A stack of four layers of electrons

Fermions with the Coulomb interaction fill parallel planes, each with density 1/(πr_s²) and a neutralizing background in that plane, with no tunnelling. In Hartree units, we bound the ground-state energy per particle, ε, for d = 6, 20 and 50.

Layer | Height z | Charge | r_s | Flavours | Principal masses
1 | 0 | −1 | 15 | 1 | 1
2 | d | −1 | 30 | 2 | 1, 5
3 | 2d | −1 | 30 | 1 | 1
4 | 3d | −1 | 20 | 2 | 5, 25

Bounds on ε are rounded outwards (lower ones down, upper ones up). Gaps and the trial's gain come from the printed numbers.

A layer with ν flavours has kinetic energy at least t = 1/(ν m r_s²), and its Fermi sea has the exchange energy −8/(3π√ν r_s), with m the masses' geometric mean and exchange reduced by the ellipse. From above, each layer is independently a sea, a polarized sea or a crystal (a polarized determinant of Gaussians on a triangular lattice). Let x be its share of the particles.

Layer | Share x | t | Exchange | Best state | Kinetic | Potential
1 | 16/33 | 0.004444 | −0.0566 | crystal | 0.00890 | −0.06627
2 | 4/33 | 0.000248 | −0.0192 | crystal | 0.00219 | −0.03470
3 | 4/33 | 0.001111 | −0.0283 | crystal | 0.00308 | −0.03426
4 | 9/33 | 0.000112 | −0.0288 | crystal | 0.00187 | −0.05365
So Σxt = 0.002350 and ε ≤ −0.0496.

From below (Onsager, Lieb–Narnhofer), smear each charge of layer i, and its background, over a ball of radius Rᵢ, and let zᵢⱼ be the layers' distances. By Newton's theorem that can only lower repulsion. The smeared energy is positive, once the self-energies 3x/(5R) are added. A sheet's potential is −2πn|z|, so unsmearing the backgrounds costs xᵢ⟨|zᵢⱼ + h − h′| − zᵢⱼ⟩/r_s,j² for each ordered pair of layers, h and h′ being heights in their balls. Within a layer that's 18xR/(35r_s²). For hollow shells 3/5 and 18/35 become 1/2 and 2/3.

d = 6 | 1 | 2 | 3 | 4
R | 13.8 | 13.4 | 14.2 | 15.9
R/r_s | 0.92 | 0.45 | 0.47 | 0.80
self-energy | 0.021080 | 0.005427 | 0.005122 | 0.010292
own background | 0.015294 | 0.000928 | 0.000984 | 0.005575
The overlap 1–2 (13.8 + 13.4 > 6) costs 0.002723, 3–4 (14.2 + 15.9 > 6) costs 0.001906, 1–3 (13.8 + 14.2 > 12) costs 0.000717, 2–3 (13.4 + 14.2 > 6) costs 0.000703, 2–4 (13.4 + 15.9 > 12) costs 0.000494 and 1–4 (13.8 + 15.9 > 18) costs 0.000311. So ε ≥ 0.002350 − 0.041921 − 0.022781 − 0.006854, which certifies −0.0693.

d = 20 | 1 | 2 | 3 | 4
R | 15.8 | 21.3 | 22.3 | 20.2
R/r_s | 1.1 | 0.71 | 0.74 | 1.0
self-energy | 0.018412 | 0.003414 | 0.003261 | 0.008101
own background | 0.017510 | 0.001475 | 0.001545 | 0.007083
The overlap 3–4 (22.3 + 20.2 > 20) costs 0.000435, 1–2 (15.8 + 21.3 > 20) costs 0.000369 and 2–3 (21.3 + 22.3 > 20) costs 0.000219. The remaining overlap 2–4 costs less than 0.000001. So ε ≥ 0.002350 − 0.033188 − 0.027613 − 0.001024, which certifies −0.0595.

d = 50 | 1 | 2 | 3 | 4
R | 16.2 | 32.1 | 32.1 | 21.6
R/r_s | 1.1 | 1.1 | 1.1 | 1.1
self-energy | 0.017957 | 0.002266 | 0.002266 | 0.007576
own background | 0.017953 | 0.002223 | 0.002223 | 0.007574
The overlap 2–3 (32.1 + 32.1 > 50) costs 0.000005. The remaining overlap 3–4 costs less than 0.000001. So ε ≥ 0.002350 − 0.030065 − 0.029973 − 0.000006, which certifies −0.0577.

ε ≥ | d = 6 | d = 20 | d = 50
equal shells | −0.0726 (R = 11.4) | −0.0628 (R = 14.5) | −0.0621 (R = 15.5)
unequal shells | −0.0724 | −0.0620 | −0.0601
unequal balls | −0.0693 | −0.0595 | −0.0577
best gap/0.0520, the trial's gain over Σxt | 38% | 19% | 16%